Freezing one spin at a time: a lower bound for a seven-site cluster with 15 bonds in the Hubbard model

The seven sites have one orbital each, and the 15 bonds are 1–2–3, 4–5, 6–7, 1–3, 1–4, 1–5, 1–6, 1–7, 2–4, 2–5, 2–6, 2–7, 4–6 and 4–7. The Hamiltonian is H = −t Σ hᵢⱼ + U Σ nᵢ↑nᵢ↓, where hᵢⱼ = Σσ (c†ᵢσ cⱼσ + h.c.) hops along a bond. Here t = −1 and U = 3, so energies are in units of |t|.

We bound E₀, the lowest energy of this finite lattice model with six electrons, from below using only 7×7 matrices.

Bounds are rounded outwards (lower ones down, upper ones up), unless marked “about”. Gaps and percentages come from the printed numbers.

The one-electron levels are −2.150, −1.310, −1 (twice), 0.263, 0.587 and 4.610, so six free electrons leave an open shell, with two in the two orbitals at −1. Minimizing the one-body part and the interaction separately gives about −8.92. From above, the best determinant found, with Sᶻ = 1, gives −6.100 and a Lanczos vector of spin 1 over 1225 determinants gives E₀ ≤ −6.489, a correlation energy of 0.389.

Every multiplet has a state with three electrons of each spin. Write H = H↑ + H↓, where H↑ has the up spins' one-body terms and half of the interaction. The down electrons don't move in H↑ (a Falicov–Kimball model), so its minimum is found by freezing them on three sites, raising those by 1.5, and filling the lowest three levels. H↓ has the same minimum. There are 35 patterns, in 18 symmetry classes, and all were bounded in interval arithmetic in <0.01 s. These are the lowest eight and the highest two. A bond is cut if just one of its ends holds a frozen electron.

frozen on | equivalent patterns | bonds cut | moving electrons there | energy ≥
{3, 6, 7} | 1 | 8 | 0.26 | −3.8978
{3, 5, 6} | 2 | 9 | 0.28 | −3.7688
{5, 6, 7} | 1 | 9 | 0.38 | −3.7536
{3, 4, 5} | 1 | 8 | 0.20 | −3.7174
{1, 3, 5} | 2 | 7 | 0.27 | −3.7135
{1, 2, 5} | 1 | 9 | 0.47 | −3.5203
{4, 5, 6} | 2 | 8 | 0.33 | −3.4661
{4, 6, 7} | 1 | 7 | 0.41 | −3.4376
{1, 2, 4} | 1 | 11 | 0.61 | −3.1065
{1, 4, 6} | 4 | 9 | 0.60 | −2.9177

With {3, 6, 7} frozen, the filled levels are −1.729, −1.168 and −1, and the next is 0.500. Before rounding, the filled levels add up to the table's first energy, so E₀ ≥ 2×(−3.8978) = −7.7956. That closes 46% of the distance from −8.92 to the upper bound and leaves 336% of the correlation energy.

Nothing yet makes the frozen and the moving electrons share one density, as the two spins do at Sᶻ = 0 in any multiplet. Adding Σ wᵢ(nᵢ↑ − nᵢ↓) to H↑ and subtracting it from H↓ leaves H unchanged, and keeps the halves mirror images. A moving electron now pays wᵢ and a frozen one −wᵢ. The table gives mean densities per spin and site for the pattern above, each rounded on its own, and tuned values of w, with w₁ = 0.

equivalent sites | frozen | moving | trial state | w
1, 2 | 0 | 0.79 | 0.46 | 0
3 | 1 | 0.12 | 0.42 | −0.23
4 | 0 | 0.73 | 0.48 | 0.07
5 | 0 | 0.44 | 0.39 | −0.2
6, 7 | 1 | 0.07 | 0.39 | −0.1

lowest patterns now | bonds cut | filled levels' sum ≥ | Σw over the pattern | energy ≥
{3, 6, 7} | 8 | −3.9814 | −0.43 | −3.5514
{4, 6, 7} | 7 | −3.6782 | −0.13 | −3.5482
{1, 2, 5} | 9 | −3.7439 | −0.2 | −3.5439
{1, 2, 4} | 11 | −3.4693 | 0.07 | −3.5393
{3, 4, 5} | 8 | −3.8909 | −0.36 | −3.5309
{5, 6, 7} | 9 | −3.8341 | −0.4 | −3.4341

So E₀ ≥ 2×(−3.5514) = −7.1028, and the gap shrinks by 53%, to 158% of the correlation energy. For other U and electron numbers N the same steps give:

U | N | a lowest pattern at w = 0 | bonds cut | E₀ ≥ | with tuned w | E₀ ≤ (determinant)
−4 | 6 | {1, 2, 4} | 11 | −18.309 | −17.560 | −16.962
0.5 | 6 | {3, 6, 7} | 8 | −8.669 | −8.476 | −8.355
2 | 6 | {3, 6, 7} | 8 | −8.083 | −7.532 | −6.811
4 | 6 | {3, 6, 7} | 8 | −7.568 | −6.779 | −5.671
8 | 6 | {3, 6, 7} | 8 | −7.010 | −6.049 | −4.925
16 | 6 | {3, 6, 7} | 8 | −6.571 | −5.620 | −4.646
3 | 2 | {4} | 5 | −4.290 | −4.015 | −3.782
3 | 4 | {1, 6} | 8 | −6.393 | −6.199 | −5.731
3 | 8 | {3, 5, 6, 7} | 11 | −5.853 | −4.810 | −3.803
3 | 10 | {1, 2, 3, 4, 6} | 7 | −0.597 | −0.449 | −0.058
3 | 12 | {1, 2, 4, 5, 6, 7} | 2 | 5.870 | 6.182 | 6.277